An off-centre donor in a flat parabolic dot

The confinement has ω_x = 1 and ω_y = 1. In effective atomic units and without spin, H = ½p² + ½(x − 2)² + ½y² − 1/r. Enclose E, the lowest level with even parity under y → −y, in the 2D continuum.

Bounds, including intermediate ones, are rounded outwards (lower ones down, upper ones up). Gaps and percentages come from the printed numbers.

Expanded, H = H₀ − 1/r with H₀ = ½p² + ½r² − 2x + 2. Its normal modes have Ω = 1 along x; Ω = 1 along y. So its spectrum in the sector starts at E₀ = 1.

Dropping the harmonic terms leaves the Coulomb level n = 1/2, so E ≥ −2. Giving 0.47p² to the attraction puts its level n = 1/2 at −2/0.94. Then H₀ − 0.47p² starts at 1·√0.06 ≥ 0.244. Together, E ≥ −1.884. From above, the trial function e^(−λr) with n, abs(m) = 1/2, 0 has ⟨H⟩ = 0.5λ² − 2λ + 2 + 0.75/λ², and λ = 2.2 gives E ≤ 0.175.

To prove E ≥ ε, show that H − ε has no negative eigenvalue. For a share t of the kinetic energy, write H − ε = [t(p² + λ²)/2 − 1/r] + W. The bracket is diagonal in the Sturmians, which are Coulomb functions with the common exponent λ and ⟨1/r⟩ = 1. Its entries are tλn − 1, with n = radial nodes + |m| + ½, so only the first few are negative. If W ≥ 0, then W ≥ WP(PWP)⁻¹PW for any projector P (Aronszajn), and with P on a few Sturmians that leaves a finite matrix. For one function φ, with w = ⟨s, Wφ⟩ on each Sturmian s, the determinant changes sign, so that one negative eigenvalue is lifted, if ⟨φ, Wφ⟩ + Σw²/(tλn − 1) < 0. Sturmians left out of a table have w = 0.

Take t = 0.38, λ = 2.5 and ε = −0.42. Then H₀ − 0.19p² starts at 1·√0.62 ≥ 0.78740. That is at least ε + tλ²/2 = 0.7675, so W ≥ 0. For the single Sturmian φ with n, abs(m) = 1/2, 0,
  Wφ = [0.775/r − 0.705 + ½r² − 2x]φ.
The table has each operator's element between s and φ at λ = 1. By scaling, w is their sum with the weights −0.705/2.5 = −0.282, 0.5/2.5³ = 0.032 and −2/2.5² = −0.32, plus 0.775 for s = φ.
s (n, abs(m)) | overlap | r² | x | w | tλn − 1 | w²/(tλn − 1)
1/2, 0 | 1/2 | 3/4 | 0 | 0.6580 | −0.525 | −0.8247
3/2, 0 | −1/2 | −9/4 | 0 | 0.06900 | 0.425 | 0.01120
3/2, 1 | 0 | 0 | 3/4 | −0.2400 | 0.425 | 0.1355
5/2, 0 | 0 | 9/4 | 0 | 0.07200 | 1.375 | 0.0038
5/2, 1 | 0 | 0 | −√3/4 | 0.1386 | 1.375 | 0.01397
7/2, 0 | 0 | −3/4 | 0 | −0.02400 | 2.325 | 2.5e-4
The last column and ⟨φ, Wφ⟩ = 0.6580 add up to −0.0020 < 0. That lifts the bracket's only negative entry, so E ≥ −0.42.

A mixture φ = Σ c·s does better, at t = 0.44, λ = 2 and ε = −0.17. Then H₀ − 0.22p² starts at 1·√0.56 ≥ 0.74833. That covers ε + tλ²/2 = 0.71. With ⟨X⟩ for ⟨s, Xφ⟩ at λ = 2,
  w = ⟨s, Wφ⟩ = 1.12·n·c + 0.17⟨1⟩ + 0.5⟨r²⟩ − 2⟨x⟩.
s (n, abs(m)) | c | ⟨1⟩ | ⟨r²⟩ | ⟨x⟩ | w | tλn − 1 | w²/(tλn − 1)
1/2, 0 | 15 | 3.7500 | 1.4063 | 0.37500 | 8.9907 | −0.56 | −144.34
3/2, 0 | 0 | −3.75000 | −4.21875 | −1.12500 | −0.49688 | 0.32 | 0.772
3/2, 1 | 2 | 1.5000 | 1.8750 | 2.8125 | −1.0725 | 0.32 | 3.5946
5/2, 0 | 0 | 0 | 4.21875 | 1.12500 | −0.14063 | 1.2 | 0.0165
5/2, 1 | 0 | −0.86603 | −3.2476 | −1.6238 | 1.4766 | 1.2 | 1.8170
5/2, 2 | 0 | 0 | 0 | 1.0825 | −2.1650 | 1.2 | 3.9060
7/2, 0 | 0 | 0 | −1.40625 | −0.375000 | 0.046875 | 2.08 | 0.00106
7/2, 1 | 0 | 0 | 2.2964 | 0 | 1.1482 | 2.08 | 0.634
7/2, 2 | 0 | 0 | 0 | −0.48412 | 0.96824 | 2.08 | 0.451
9/2, 1 | 0 | 0 | −0.59293 | 0 | −0.29647 | 2.96 | 0.0297
Here Σ cw = 132.7 and the last column sums to −133.1. Their total is negative, so E ≥ −0.17.

Now P takes all Sturmians with n ≤ N. The upper bound is Rayleigh–Ritz's in the same shells, with its own λ, and both are checked in interval arithmetic.
N | functions | λ | t | lower | upper | gap/binding | seconds, given λ
1/2 | 1 | 2.5 | 0.38 | −0.42 | 0.18 | 0.55 | 0.01
3/2 | 3 | 2 | 0.44 | −0.141 | −0.043 | 0.089 | 0.01
5/2 | 6 | 1.7 | 0.54 | −0.114 | −0.085 | 0.026 | 0.01
9/2 | 15 | 2 | 0.428 | −0.10090 | −0.0988 | 0.0019 | 0.02
13/2 | 28 | 3 | 0.2186 | −0.100183 | −0.100040 | 1.3e-4 | 0.03
19/2 | 55 | 2.5 | 0.2998 | −0.1001315 | −0.1001287 | 2.5e-6 | 0.04
27/2 | 105 | 2.5 | 0.2998 | −0.100130318 | −0.100130232 | 7.8e-8 | 0.09
The binding energy obeys 1.100130232 ≤ E₀ − E ≤ 1.100130318, and relative gaps use its lower end. The earlier lower bounds fall short of the best upper one by 173% (free atom), 162% (shared kinetic energy), 29% (one-function projection) and 6.4% (mixture).

Perturbation theory from −2 adds 2.1875 at first order, and −0.03882 (|m| = 0) and −21/64 (|m| = 1) at second order. Its total, −0.1794, is below the best lower bound by 7.2% of the binding energy.

Keeping only the lowest angular momenta, at N = 13/2 and the same λ, with t searched afresh:
max abs(m) | its weight in ψ at N = 27/2 (uncertified) | lower | upper
0 | 0.8526 | −0.48 | 0.17
1 | 0.1258 | −0.134 | −0.053
2 | 0.0184 | −0.1035 | −0.0902
3 | 0.0028 | −0.10051 | −0.0982
4 | 4.0e-4 | −0.100208 | −0.09977

The best Ritz function's moments (uncertified), with the first trial's in brackets, are ⟨1/r⟩ ≈ 3.27 (4.40), ⟨x²⟩ ≈ 0.598 (0.155), ⟨y²⟩ ≈ 0.212 (0.155) and ⟨x⟩ ≈ 0.424 (0).

Varying the offset, which leaves E₀ the same:
offset | binding at least | at most
0.2 | 2.8181 | 2.8182
1.2 | 2.1907 | 2.1908
2 | 1.1001 | 1.1002
2.6 | 0.4434 | 0.4435

The sector's lowest level of H + gx is concave in g, and its slope is the mean ⟨x⟩. So the chords between lower bounds at ±g and E ≤ −0.100130232 enclose that mean.
g | lower at g | lower at −g | mean ≥ | ≤
0.6 | 0.058757088 | −0.823637000 | 0.26 | 1.21
0.06 | −0.076279209 | −0.127498380 | 0.397 | 0.457
0.006 | −0.097602476 | −0.102693232 | 0.4212 | 0.4272